Bottom of the lowest band, from local energies, in a simple cubic lattice with space group Pm3̄n

A particle in the infinite continuum has H = −∇² + V, where

V = −0.4 C₁ − 0.3 C₂
C₁ = cos(x + y) + cos(x − y) + cyclic
C₂ = cos 2x cos y − cos 2x cos z + cyclic

Lengths are in units of a/2π and energies of (2πħ/a)²/2m, for a cube of side a. Reciprocal vectors G = (h, j, l) have integer entries, and |G|² = h² + j² + l². Bound the least energy E₀, which is measured from V's mean. “+ cyclic” adds the two images, under x → y → z → x, of all the terms before it in its sum.

Bounds are rounded outwards (lower ones down, upper ones up). Percentages come from the printed numbers.

Term by term V ≥ −(0.4×6 + 0.3×6) = −4.2, and subdividing the cell proves V ≥ v = −2.41. To improve on E₀ ≥ −2.41, write H = (∇ + ∇S)†·(∇ + ∇S) + ε, with S real and periodic. Here ε = V + ∇²S − |∇S|² is the local energy of exp(−S). The first term is nonnegative and annihilates exp(−S), so min ε ≤ E₀ ≤ max ε (Barta).

Build S from C₁ and C₂. Each symmetrized wave C below has −∇²C = tC, so its coefficient in ∇Cᵢ·∇Cⱼ is that in CᵢCⱼ times (tᵢ + tⱼ − t)/2.

wave | t | size at most
C₁ | 2 | 6
C₂ | 5 | 6
C₃ = cos 2x + cos 2y + cos 2z | 4 | 3
C₄ = cos 2x cos y cos z + cyclic | 6 | 3
C₅ = cos(2x + 2y) + cos(2x − 2y) + cyclic | 8 | 6
C₆ = cos 3x cos y + cos 3x cos z + cyclic | 10 | 6
C₇ = cos 2x cos 2y cos 2z | 12 | 1
C₈ = cos 3x cos 2y − cos 3x cos 2z + cyclic | 13 | 6
C₉ = cos 3x cos 2y cos z + cos 3x cos y cos 2z + cyclic | 14 | 6
C₁₀ = cos 4x + cos 4y + cos 4z | 16 | 3
C₁₁ = cos 4x cos y cos z + cyclic | 18 | 3
C₁₂ = cos(3x + 3y) + cos(3x − 3y) + cyclic | 18 | 6
C₁₃ = cos 4x cos 2y + cos 4x cos 2z + cyclic | 20 | 6

C₁² = 3 + 2 C₁ + 2 C₃ + 4 C₄ + (1/2) C₅, so |∇C₁|² = 6 + 2 C₁ − 4 C₄ − C₅
C₁C₂ = −(3/2) C₂ + (1/2) C₈, so ∇C₁·∇C₂ = −(3/2) C₂ − (3/2) C₈
C₂² = 3/2 − (3/4) C₁ + (1/2) C₃ + 2 C₄ − (1/2) C₅ − (1/2) C₆ − 3 C₇ + C₉ + (1/2) C₁₀ − C₁₁ − (1/4) C₁₂ + (1/4) C₁₃, so |∇C₂|² = 15/2 − 3 C₁ + (3/2) C₃ + 4 C₄ − (1/2) C₅ + 3 C₇ − 2 C₉ − (3/2) C₁₀ + 4 C₁₁ + C₁₂ − (5/4) C₁₃

For S = s₁C₁ + s₂C₂, ε has mean −6 s₁² − 7.5 s₂², and its terms include C₁ times −0.4 − 2 s₁ − 2 s₁² + 3 s₂² and C₂ times −0.3 − 5 s₂ + 3 s₁s₂.

The coefficients −0.2 and −0.06 would make ∇²S cancel V. Tuned for a term-by-term estimate, S = −0.15 C₁ − 0.055 C₂ gives
ε = −0.1576875 − 0.135925 C₁ − 0.00025 C₂ − 0.0045375 C₃ + 0.0779 C₄ + 0.0240125 C₅ − 0.009075 C₇ + 0.02475 C₈ + 0.00605 C₉ + 0.0045375 C₁₀ − 0.0121 C₁₁ − 0.003025 C₁₂ + 0.00378125 C₁₃.
The waves add up to at most 1.4931 in size, so E₀ ≥ −1.651.

Tuned for the true minimum, S = −0.18 C₁ − 0.038 C₂ gives
ε = −0.20523 − 0.100468 C₁ − 0.08948 C₂ − 0.002166 C₃ + 0.123824 C₄ + 0.033122 C₅ − 0.004332 C₇ + 0.02052 C₈ + 0.002888 C₉ + 0.002166 C₁₀ − 0.005776 C₁₁ − 0.001444 C₁₂ + 0.001805 C₁₃.
At (0, 0, π/2), ε ≈ −0.598, and subdivision proves −0.611 ≤ ε ≤ 0.53 everywhere.

Since min ε is concave in S, it can be maximized numerically, and then proved by subdivision. The listed waves join S in order of their terms' sizes in the last ε above. The shortfall is measured from the upper end of −0.3514 ≤ E₀ ≤ −0.3513, which Ritz's method and a Schur complement give in 737 fully symmetric functions (the ground state is positive, so it has that symmetry).

waves in S | rounded coefficients of C₁, C₂ | E₀ ≥ | relative shortfall | time
C₁ and C₂ | −0.18, −0.039 | −0.611 | 74% | 0.1 s
+ C₄, C₅ | −0.21, −0.041 | −0.445 | 27% | 1.2 s
+ C₈, C₉, C₁₁ | −0.22, −0.044 | −0.382 | 8.7% | 0.5 s
+ C₃, C₆, C₇, C₁₀, C₁₂, C₁₃ | −0.23, −0.049 | −0.370 | 5.3% | 0.6 s

Add one wave to C₁ and C₂ and optimize again, for six of the eleven others. C₄ with a rounded coefficient of 0.026 gives E₀ ≥ −0.475 (removing 52% of the shortfall), C₅ with 0.0066 gives −0.504 (41%), C₉ with 0.0029 gives −0.537 (28%), C₁₁ with −0.0022 gives −0.573 (15%) and C₁₃ with −0.0011 gives −0.576 (13%). C₈ removes little or nothing.

Second-order perturbation theory gives −0.4²×3/2 − 0.3²×(3/2)/5 ≈ −0.2670, which is provably too high, by about 24% of |E₀|.